Enclosing the natural occupation numbers of pyracylene

Pyracylene, C₁₄H₈, has the SMILES C1=Cc2ccc3C=Cc4ccc1c2c34, whose order numbers its heavy atoms. It is held planar, with these (y, z) in Å and their images under y → −y and z → −z: C1 (0.68, 2.85), C3 (−1.18, 1.44), C4 (−2.37, 0.73), C13 (0, 0.68). Hydrogens lie on the outer bisectors, with C–H = 1.09 Å. Ĥ is the Coulomb Hamiltonian of 8 of its 14 valence π electrons (84 electrons in all are frozen) in 9 orbitals: π₄² π₅² π₆² π₇² of Hartree–Fock (RHF) in 6-31G, and the lowest 5 of the 7 virtual π combinations closest to the STO-3G space. Its rounded integrals define a finite-basis problem, not the continuum one. Energies are in mEh, with totals counted from E(RHF) = −534.571 Eh. The Fock levels are π₄ −367, π₅ −316 (21% each on C13 and C14), π₆ −312, π₇ −275, π₈ 90, π₉ 217 (19% each on C13 and C14), π₁₀ 234, π₁₁ 312 and π₁₂ 359. Percentages are uncertified weights of orbitals on atoms and, below, of vectors in excitations i → a of the RHF determinant (only the largest are listed).

ψ is the lowest of 1368 ¹Ag states (in D₂h), and n₁ ≥ … ≥ n₉ are the eigenvalues of its spin-summed one-electron density matrix. Given sharp floors L under its energy and β under the next level, bound them from the energies E and occupations of trial states φ: configuration interaction with at most a given number of unpaired electrons, the seniority. Bounds are rounded outwards. Widths are taken from the printed bounds; other table entries, intermediate steps and diagnostics use unrounded values.

As an exception, sums of occupations come from their rounded bounds. The margin (±) from Weyl's inequality is rounded up.

The second ¹Ag level (67% π₇² → π₈²), rounded down, is β = 213. A verified Cholesky factorization of Ĥ − β plus a rank-one term proves that only ψ lies below it (this step needs the whole matrix, and is not timed below). A converged Temple bound gives L ≈ −62.573. By Eckart, the angle between φ and ψ has sin²θ ≤ (E − L)/(β − L). Half of any orbital's occupation is a probability, sin²α, and no measurement separates two states by more than their angle, so α moves by at most θ. By min–max this holds for each n_k.

Seniority 4 lies 0.66996 above L, so θ ≤ arcsin √(0.66996/275.573) ≈ 0.04933. Its n₅ = 0.0649 has α = 0.1812, so ψ's lies between 2 sin²(0.1812 − θ) and 2 sin²(0.1812 + θ), in [0.034, 0.105]. Its n₄ = 1.9477 has α = 1.4083, so ψ's lies between 2 sin²(1.4083 − θ) and 2 sin²(1.4083 + θ), in [1.911, 1.975]. Weyl's inequality with the trace distance gives only n₅ = 0.0649 ± 0.0987, which does not even prove it positive. The last column divides by the uncertified true n₅ = 0.0666.
φ | dimension | ms to find φ | E − L | θ ≤ | true θ (uncertified) | n₄ of φ | of ψ | n₅ of φ | of ψ | width/n₅
RHF | 1 | <0.1 | 62.6 | 0.497 | 0.30 | 2 | [1.545, 2] | 0 | [0, 0.455] | 6.8
seniority 0 | 126 | 0.7 | 41.0 | 0.396 | 0.24 | 1.9793 | [1.543, 2] | 0.0206 | [0, 0.456] | 6.8
seniority 2 | 336 | 5 | 37.0 | 0.376 | 0.23 | 1.9758 | [1.564, 2] | 0.0288 | [0, 0.453] | 6.8
seniority 4 | 1056 | 100 | 0.670 | 0.0494 | 0.023 | 1.9477 | [1.911, 1.975] | 0.0649 | [0.034, 0.105] | 1.1
seniority 6 | 1326 | 170 | 0.165 | 0.0245 | 0.011 | 1.9463 | [1.929, 1.961] | 0.0663 | [0.049, 0.085] | 0.54

With seniority 6's θ ≤ 0.0245:
occupation | φ's natural orbital | in φ | α | in ψ
n₁ | 53% π₄ | 1.9683 | 1.4445 | [1.954, 1.980]
n₂ | 53% π₅ | 1.9534 | 1.4175 | [1.937, 1.967]
n₃ | 100% π₆ | 1.9515 | 1.4144 | [1.935, 1.966]
n₄ | 100% π₇ | 1.9463 | 1.4062 | [1.929, 1.961]
n₅ | 99% π₈ | 0.0663 | 0.1830 | [0.049, 0.085]
n₆ | 100% π₉ | 0.0362 | 0.1350 | [0.024, 0.051]
n₇ | 100% π₁₀ | 0.0350 | 0.1327 | [0.023, 0.049]
n₈ | 100% π₁₁ | 0.0224 | 0.1061 | [0.013, 0.034]
n₉ | 99% π₁₂ | 0.0206 | 0.1017 | [0.011, 0.032]

The weak occupations, from n₅ on, add up to [0.12, 0.26], while 8 less the others gives [0.12, 0.25]. Between 0.02 and 1.98, a common rule for choosing active orbitals, lie n₂ to n₇, and n₁, n₈ and n₉ remain undecided. Lowering L by 0.1 would widen n₅ to [0.045, 0.091], by 1 to [0.027, 0.121] and by 10 to [0, 0.266].